Building the Kantorovich potential of five electrons on 10 sites of a face-centred cubic lattice

A finite lattice model has five electrons, at most one per site. With coordinates in units of 1/√2, the sites are A (4,0,0), B (3,1,0), C (4,2,0), D (3,2,1), E (4,3,1), F (3,1,2), G (0,2,2), H (2,2,2), J (1,2,3), K (3,2,3). The Coulomb pair energy 100/r is rounded to w = 100, 71, 58, 50, 45, 41, 38, 33, 32, 30, 29 at squared distances r² = 1, 2, 3, 4, 5, 6, 7, 9, 10, 11, 12. The mean occupations are ρ = A 0.2, B 0.2, C 0.2, D 0.4, E 0.2, F 0.6, G 0.8, H 0.8, J 0.8, K 0.8. A plan is a mixture of configurations (lists of occupied sites) with these means, and V is the least mean repulsion of any plan. No quantum state with these occupations has less.

The pair energies are
    B   C   D   E   F  G   H   J   K
A 100  71  58  45  58 29  41  30  38
B     100 100  58  71 38  58  38  45
C         100 100  58 32  50  33  45
D             100 100 45 100  50  71
E                  58 33  58  38  58
F                     45 100  58 100
G                         71 100  45
H                            100 100
J                                 71

Given any potential u on the sites, call a configuration's repulsion minus its sum of u its net energy. If c is the lowest of the 252 net energies, averaging gives V ≥ c + Σ u_i ρ_i. Start from the Hartree potential Σ_{j≠i} w_ij ρ_j, rounded: u = A 212, B 277, C 257, D 344, E 265, F 331, G 244, H 358, J 299, K 298. The lowest is BEFHJ, with c = 637 − 277 − 265 − 331 − 358 − 299 = −893, so V ≥ −893 + 1497.6 = 604.6.

If every lowest configuration has at most k electrons in a set S, but ρ(S) > k, raising u on S by δ gains δ(ρ(S) − k), until a fuller configuration ties. Each step scans many sets for an S with a large gain. It lists the configurations that are lowest, then one that ties with them soonest and its present net energy.
1. S = FGHJK has ρ = 3.8 but gets 3 from BEFHJ. CFGHJ has 4 there, at 647 − 257 − 331 − 244 − 358 − 299 = −842, so δ = 51. Now u = (212, 277, 257, 344, 265, 382, 295, 409, 350, 349), c = −1046, V ≥ 645.4.
2. S = ADHJK has ρ = 3 but gets 2 from BEFHJ, CFGHJ, CFGHK, CFGJK. DFGJK has 3 there, at 685 − 344 − 382 − 295 − 350 − 349 = −1035, so δ = 11. Now u = (223, 277, 257, 355, 265, 382, 295, 420, 361, 360), c = −1068, V ≥ 656.4.
3. S = GHJK has ρ = 3.2 but gets at most 3 from BEFHJ, CFGHJ, CFGHK, CFGJK, DFGJK. BGHJK has 4 there, at 666 − 277 − 295 − 420 − 361 − 360 = −1047, so δ = 21. Now u = (223, 277, 257, 355, 265, 382, 316, 441, 382, 381), c = −1131, V ≥ 660.6.
4. S = AE has ρ = 0.4 but gets none from BGHJK, CFGHJ, CFGHK, CFGJK, DFGJK. EFGHJ has 1 there, at 661 − 265 − 382 − 316 − 441 − 382 = −1125, so δ = 6. Now u = (229, 277, 257, 355, 271, 382, 316, 441, 382, 381), c = −1131, V ≥ 663.
5. S = A has ρ = 0.2 but gets none from BGHJK, CFGHJ, CFGHK, CFGJK, DFGJK, EFGHJ. ADHJK has 1 there, at 659 − 229 − 355 − 441 − 382 − 381 = −1129, so δ = 2. Now u = (231, 277, 257, 355, 271, 382, 316, 441, 382, 381), c = −1131, V ≥ 663.4.

The lowest configurations can now be mixed into ρ, and such a plan attains the bound:
probability | configuration | repulsion | sum of u
0.2 | ADHJK | 58 + 41 + 30 + 38 + 100 + 50 + 71 + 100 + 100 + 71 = 659 | 1790
0.2 | BGHJK | 38 + 58 + 38 + 45 + 71 + 100 + 45 + 100 + 100 + 71 = 666 | 1797
0.2 | CFGHK | 58 + 32 + 50 + 45 + 45 + 100 + 100 + 71 + 45 + 100 = 646 | 1777
0.2 | DFGJK | 100 + 45 + 50 + 71 + 45 + 58 + 100 + 100 + 45 + 71 = 685 | 1816
0.2 | EFGHJ | 58 + 33 + 58 + 38 + 45 + 100 + 58 + 71 + 100 + 100 = 661 | 1792
Hence V = 0.2·659 + 0.2·666 + 0.2·646 + 0.2·685 + 0.2·661 = 663.4, which is 86.08 below the mean field, Σ_{i<j} w_ij ρ_i ρ_j = 749.48. Relative to that 86.08, the gap was 68% initially, 21% after step 1, 3.3% after step 3 and 0.46% after step 4.

An error in the potential leaves the bound valid, at this price:
change | a lowest configuration | change in c | change in Σ u_i ρ_i | loss
u_G + 5 | BGHJK | −5 | 4 | 1
u_G − 5 | ADHJK | 0 | −4 | 4
u_J + 5 | ADHJK | −5 | 4 | 1
u_J − 5 | CFGHK | 0 | −4 | 4
u_F + 5 | CFGHJ | −5 | 3 | 2
u_F − 5 | ADHJK | 0 | −3 | 3
u_A + 5 | ADHJK | −5 | 1 | 4
u_A − 5 | BGHJK | 0 | −1 | 1